An entropy bound for a polygonal well

(a) A particle in the plane has H = −∇² + N² (ħ²/2m = 1), where N = max[|3y − 3x|, |−3x|, |x − 3y|]. Enclose its lowest energy E₀.
(b) As in (a), with N = max[|−4x|, |x − 3y|, |3x − 3y|].
(c) As in (a), with N = max[|−6x|, |x − 3y|, |3x − 3y|].

Bounds are rounded outwards (lower ones down, upper ones up). Percentage gaps come from the rounded numbers as printed.

(a) Cut the polygon N ≤ 1 into triangles from the origin, which come in opposite pairs. Half of the polygon's sides are
  3y − 3x = 1 from (0, 1/3) to (−1/3, 0): area 1/18, |∇N|² = 18
  −3x = 1 from (−1/3, 0) to (−1/3, −4/9): area 2/27, |∇N|² = 9
  x − 3y = 1 from (−1/3, −4/9) to (0, −1/3): area 1/18, |∇N|² = 10
So its area is A = 2(1/18 + 2/27 + 1/18) = 10/27, and |∇N|² has the mean μ = 2(1 + 2/3 + 5/9)/(10/27) = 12.

The logarithmic Sobolev inequality and Gibbs's principle give βE₀ ≥ 2 + ln(πβ/Z) for every β > 0, where Z = ∫exp(−βN²) = A/β. The best β makes the right side 2. The logarithmic Sobolev bound is E₀ ≥ 2√(π/A) = 2√(27π/10) = 3√30·√π/5 > 5.82.

A maximum exceeds an average, so N² ≥ (2/3)(3y − 3x)² + (1/3)(−3x)² = 9x² − 12xy + 6y². With that oscillator's matrix M, E₀ ≥ √(tr M + 2√det M) = √(15 + 2√18) = √(15 + 6√2) > 4.84, which is worse.

The state exp(−aN²/2) has the energy μa + 1/a. The best width of the trial state gives E₀ ≤ 2√μ = 2√12 = 4√3 < 6.93.

So 5.82 ≤ E₀ ≤ 6.93, a gap of 16% of the upper bound. A grid gives about 6.20 (uncertified).

(b) Half of the polygon's sides are
  −4x = 1 from (−1/4, 1/12) to (−1/4, −5/12): area 1/16, |∇N|² = 16
  x − 3y = 1 from (−1/4, −5/12) to (0, −1/3): area 1/24, |∇N|² = 10
  3x − 3y = 1 from (0, −1/3) to (1/4, −1/12): area 1/24, |∇N|² = 18
So its area is A = 2(1/16 + 1/24 + 1/24) = 7/24, and |∇N|² has the mean μ = 2(1 + 5/12 + 3/4)/(7/24) = 104/7.

The logarithmic Sobolev bound is E₀ ≥ 2√(π/A) = 2√(24π/7) = 4√42·√π/7 > 6.56.

A maximum exceeds an average, so N² ≥ (1/2)(−4x)² + (1/2)(3x − 3y)² = 25x²/2 − 9xy + 9y²/2. With that oscillator's matrix M, E₀ ≥ √(tr M + 2√det M) = √(17 + 2√36) = √29 > 5.38, which is worse.

The best width of the trial state gives E₀ ≤ 2√μ = 2√(104/7) = 4√182/7 < 7.71.

So 6.56 ≤ E₀ ≤ 7.71, a gap of 15% of the upper bound. A grid gives about 6.89 (uncertified).

(c) Half of the polygon's sides are
  −6x = 1 from (−1/6, 1/6) to (−1/6, −7/18): area 5/108, |∇N|² = 36
  x − 3y = 1 from (−1/6, −7/18) to (0, −1/3): area 1/36, |∇N|² = 10
  3x − 3y = 1 from (0, −1/3) to (1/6, −1/6): area 1/36, |∇N|² = 18
So its area is A = 2(5/108 + 1/36 + 1/36) = 11/54, and |∇N|² has the mean μ = 2(5/3 + 5/18 + 1/2)/(11/54) = 24.

The logarithmic Sobolev bound is E₀ ≥ 2√(π/A) = 2√(54π/11) = 6√66·√π/11 > 7.85.

A maximum exceeds an average, so N² ≥ (2/3)(−6x)² + (1/3)(3x − 3y)² = 27x² − 6xy + 3y². With that oscillator's matrix M, E₀ ≥ √(tr M + 2√det M) = √(30 + 2√72) = √(30 + 12√2) > 6.85, which is worse.

The best width of the trial state gives E₀ ≤ 2√μ = 2√24 = 4√6 < 9.80.

So 7.85 ≤ E₀ ≤ 9.80, a gap of 20% of the upper bound. A grid gives about 8.53 (uncertified).